Two electrons in a harmonic trap with a dimple, in one dimension

Two electrons (ħ = m = 1) move in the continuum on the whole line, in the potential v(x) = 0.25x² − 2 exp(−(x − 0.5)²/0.25). They have the softened Coulomb repulsion w(r) = 1/√(r² + 0.25). E is the lowest singlet, and E′ the lowest triplet.

Bounds, including those on v, orbital energies and Onsager's cost, are rounded outwards (lower ones down, upper ones up). Gaps and the percentage recovered come from the printed numbers.

Cutting the line at ±5 with Neumann conditions can only lower E, and v ≥ 6.249 outside. With one or two electrons out there, their repulsion dropped and the rest bounded as below, the energy is at least −0.570 + 6.249 = 5.679 or 2 × 6.249 = 12.498. So a lower bound for |x| < 5 holds on the whole line, up to 5.679.

Inside the cuts, orbitals 1 to 4 have energies of at least −0.570, 0.854, 1.596, 2.300. Dropping w gives E ≥ −2 × 0.570 = −1.140.

Onsager: w is positive definite, so the two electrons with countercharges 0.8 and 0.7 at 0 and 0.75 have energy ≥ 0, self-terms included. In place of their repulsion, v gains 0.8w(|x|) + 0.7w(|x − 0.75|), at a cost of ½(2 + 0.8² + 0.7²)w(0) + 0.56w(0.75) ≤ 3.752. The new levels inside the cuts give E ≥ 2 × 1.481 − 3.752 = −0.790, recovering 27% of w's effect (about 1.29).

A preliminary trial state gives E ≤ 0.16. Bazley's inequality w ≥ P[P(w + c)⁻¹P]⁻¹P − c holds for any projection P and shift c > 0. If P keeps the orbital products with energy under the cutoff 0.16 + c, all others stay at or above 0.16, and a finite matrix gives the bound. For the orbitals (1,1) alone, ⟨w⟩ ≈ 1.368 would become 1/0.5118 − 0.7 ≈ 1.254 at c = 0.7. The cutoff 0.86 keeps (1,1) and (1,2), where 1/(w + 0.7) ≈ [[0.512, −0.036], [−0.036, 0.635]]. From unrounded entries and orbital energies, H becomes [[0.122, 0.112], [0.112, 1.167]], which gives 0.110. The best trial state's main configurations in the first eight orbitals have these uncertified weights.
orbitals | energy | in that matrix's lowest state | in the best trial state
(1,1) | −2 × 0.570 = −1.140 | 0.9889 | 0.9591
(1,3) | −0.570 + 1.596 = 1.026 | left out | 0.0169
(1,2) | −0.570 + 0.854 = 0.284 | 0.0111 | 0.0130
(2,2) | 2 × 0.854 = 1.708 | left out | 0.0058
(1,4) | −0.570 + 2.300 = 1.730 | left out | 0.0016
(2,3) | 0.854 + 1.596 = 2.450 | left out | 0.0007
(2,4) | 0.854 + 2.300 = 3.154 | left out | 0.0007
all others | – | under 0.0005 | 0.0022

Rayleigh–Ritz with walls at ±5 gives upper bounds, and gaps are relative to w's effect, 1.29.
c | cutoff | Neumann states | lower | upper | gap | time
0.7 | 0.86 | 2 | 0.11 | 0.22 | 8.5% | 20 ms
2 | 2.16 | 5 | 0.142 | 0.169 | 2.1% | 20 ms
5 | 5.16 | 18 | 0.1512 | 0.1563 | 0.40% | 20 ms
10 | 10.16 | 59 | 0.15279 | 0.15378 | 0.077% | 30 ms
30 | 30.16 | 229 | 0.153074 | 0.153099 | 0.0019% | 70 ms
So 0.153074 ≤ E ≤ 0.153099. The trial state has ⟨w⟩ ≈ 1.20 and largest natural occupations 1.981, 0.017, 0.002, under 0.001.

The same method encloses the other state.
state | bound without w (inside the cuts) | main orbitals and weight | lower | upper | minus E
lowest triplet | 0.284 | (1,2), 97% | 0.940478 | 0.940492 | [0.787379, 0.787418]

Other repulsions give:
w | E | E′ − E
0.1/√(r² + 0.25) | [−1.00313, −1.00312] | [1.35719, 1.35722]
0.25/√(r² + 0.25) | [−0.80130, −0.80129] | [1.25778, 1.25781]
0.5/√(r² + 0.25) | [−0.47220, −0.47218] | [1.09514, 1.09518]
1.5/√(r² + 0.25) | [0.72067, 0.72071] | [0.51787, 0.51794]